Local energies for two electrons on a square pyramid

The bonds ⟨ij⟩ are 1–2, 1–4, 1–5, 2–3, 2–5, 3–4, 3–5, 4–5. An up and a down electron hop with amplitude −t, and have energy U on the same site and V on bonded sites. Enclose the lowest eigenvalue E₀ for
  (a) t = 3 on 1–2, 1–4, 2–3, 3–4 and 2 elsewhere; U = 4; V = 2
  (b) t = 1; U = −8; V = 3
  (c) t = 1; U = 3; V = 3

Bounds are rounded outwards (lower ones down, upper ones up). Percentages come from the rounded numbers as printed.

(a) Let ψ depend on the particles' sites, in the order named. No off-diagonal element is positive, so by Perron–Frobenius some ground state is nonnegative and has every symmetry. Up to the site permutations (1 2 3 4) and (1 3), and exchanging the electrons, the amplitudes (with their weights) are ψ₁ on [1,1] (4), ψ₂ on [1,2] (8), ψ₃ on [1,3] (4), ψ₄ on [1,5] (8), ψ₅ on [5,5] (1). The weight w counts the configurations that share an amplitude. H is symmetric for the squared norm Σ wψ², and ⟨H⟩ = Σ wψ(Hψ)/Σ wψ². On the amplitudes, H acts as
  (Hψ)₁ = 4ψ₁ − 12ψ₂ − 4ψ₄
  (Hψ)₂ = −6ψ₁ + 2ψ₂ − 6ψ₃ − 4ψ₄
  (Hψ)₃ = −12ψ₂ − 4ψ₄
  (Hψ)₄ = −2ψ₁ − 4ψ₂ − 2ψ₃ − 4ψ₄ − 2ψ₅
  (Hψ)₅ = −16ψ₄ + 4ψ₅
The row sums are −12, −14, −16, −14, −12, so E₀ ≥ −16 (Gershgorin).

For any positive ψ, the lowest level is a weighted average of the entry-by-entry ratios Hψ/ψ, as the overlap of ψ with that nonnegative ground state shows. So the least ratio is a lower bound (Barta), while ⟨H⟩ is an upper bound. ψ = (16, 18, 20, 17, 15) gives Hψ = (−220, −248, −284, −242, −212), with ratios of about −13.75, −13.78, −14.2, −14.24, −14.13. The least gives E₀ ≥ −242/17 ≥ −14.2353, and ⟨H⟩ = (−14080 − 35712 − 22720 − 32912 − 3180)/(1024 + 2592 + 1600 + 2312 + 225) ≤ −14.0079.

ψ = (46, 52, 59, 51, 46) gives Hψ = (−644, −730, −828, −714, −632), with ratios of about −14, −14.04, −14.03, −14, −13.74. The least gives E₀ ≥ −365/26 ≥ −14.0385, and ⟨H⟩ = (−118496 − 303680 − 195408 − 291312 − 29072)/(8464 + 21632 + 13924 + 20808 + 2116) ≤ −14.0112.

Hence −14.0385 ≤ E₀ ≤ −14.0112, a gap of 0.19% of the trial energy's depth below the best unsymmetrized configuration (at 0). Numerically (uncertified) E₀ ≈ −14.0114, so the lower bound has over 99% of the slack.

(b) Now
  (Hψ)₁ = −8ψ₁ − 4ψ₂ − 2ψ₄
  (Hψ)₂ = −2ψ₁ + 3ψ₂ − 2ψ₃ − 2ψ₄
  (Hψ)₃ = −4ψ₂ − 2ψ₄
  (Hψ)₄ = −ψ₁ − 2ψ₂ − ψ₃ + ψ₄ − ψ₅
  (Hψ)₅ = −8ψ₄ − 8ψ₅
The row sums are −14, −3, −6, −4, −16, so E₀ ≥ −16.

ψ = (3, 1, 1, 1, 4) gives Hψ = (−30, −7, −6, −9, −40), with ratios −10, −7, −6, −9, −10. The least gives E₀ ≥ −10, and ⟨H⟩ = (−360 − 56 − 24 − 72 − 160)/(36 + 8 + 4 + 8 + 16) = −28/3 ≤ −9.3333.

ψ = (12, 3, 3, 4, 20) gives Hψ = (−116, −29, −20, −37, −192), with ratios of about −9.67, −9.67, −6.67, −9.25, −9.6. The least gives E₀ ≥ −29/3 ≥ −9.6667, and ⟨H⟩ = (−5568 − 696 − 240 − 1184 − 3840)/(576 + 72 + 36 + 128 + 400) = −2882/303 ≤ −9.5115.

ψ = (55, 13, 9, 17, 87) gives Hψ = (−526, −123, −86, −160, −832), with ratios of about −9.56, −9.46, −9.56, −9.41, −9.56. The least gives E₀ ≥ −526/55 ≥ −9.5637, and ⟨H⟩ = (−115720 − 12792 − 3096 − 21760 − 72384)/(12100 + 1352 + 324 + 2312 + 7569) ≤ −9.5427.

Hence −9.5637 ≤ E₀ ≤ −9.5427, a gap of 1.4% of the trial energy's depth below the best unsymmetrized configuration (at −8). Numerically E₀ ≈ −9.5430, so the lower bound has 99% of the slack.

(c) Now
  (Hψ)₁ = 3ψ₁ − 4ψ₂ − 2ψ₄
  (Hψ)₂ = −2ψ₁ + 3ψ₂ − 2ψ₃ − 2ψ₄
  (Hψ)₃ = −4ψ₂ − 2ψ₄
  (Hψ)₄ = −ψ₁ − 2ψ₂ − ψ₃ + ψ₄ − ψ₅
  (Hψ)₅ = −8ψ₄ + 3ψ₅
The row sums are −3, −3, −6, −4, −5, so E₀ ≥ −6.

ψ = (4, 4, 6, 5, 6) gives Hψ = (−14, −18, −26, −19, −22), with ratios of about −3.5, −4.5, −4.33, −3.8, −3.67. The least gives E₀ ≥ −9/2 = −4.5, and ⟨H⟩ = (−224 − 576 − 624 − 760 − 132)/(64 + 128 + 144 + 200 + 36) = −579/143 ≤ −4.0489.

ψ = (7, 8, 12, 9, 11) gives Hψ = (−29, −32, −50, −37, −39), with ratios of about −4.14, −4, −4.17, −4.11, −3.55. The least gives E₀ ≥ −25/6 ≥ −4.1667, and ⟨H⟩ = (−812 − 2048 − 2400 − 2664 − 429)/(196 + 512 + 576 + 648 + 121) = −8353/2053 ≤ −4.0686.

ψ = (30, 34, 52, 38, 43) gives Hψ = (−122, −138, −212, −155, −175), with ratios of about −4.07, −4.06, −4.08, −4.08, −4.07. The least gives E₀ ≥ −155/38 ≥ −4.0790, and ⟨H⟩ = (−14640 − 37536 − 44096 − 47120 − 7525)/(3600 + 9248 + 10816 + 11552 + 1849) ≤ −4.0716.

Hence −4.0790 ≤ E₀ ≤ −4.0716, a gap of 0.18% of the trial energy's depth below the best unsymmetrized configuration (at 0). Numerically E₀ ≈ −4.07169, so the lower bound has 99% of the slack.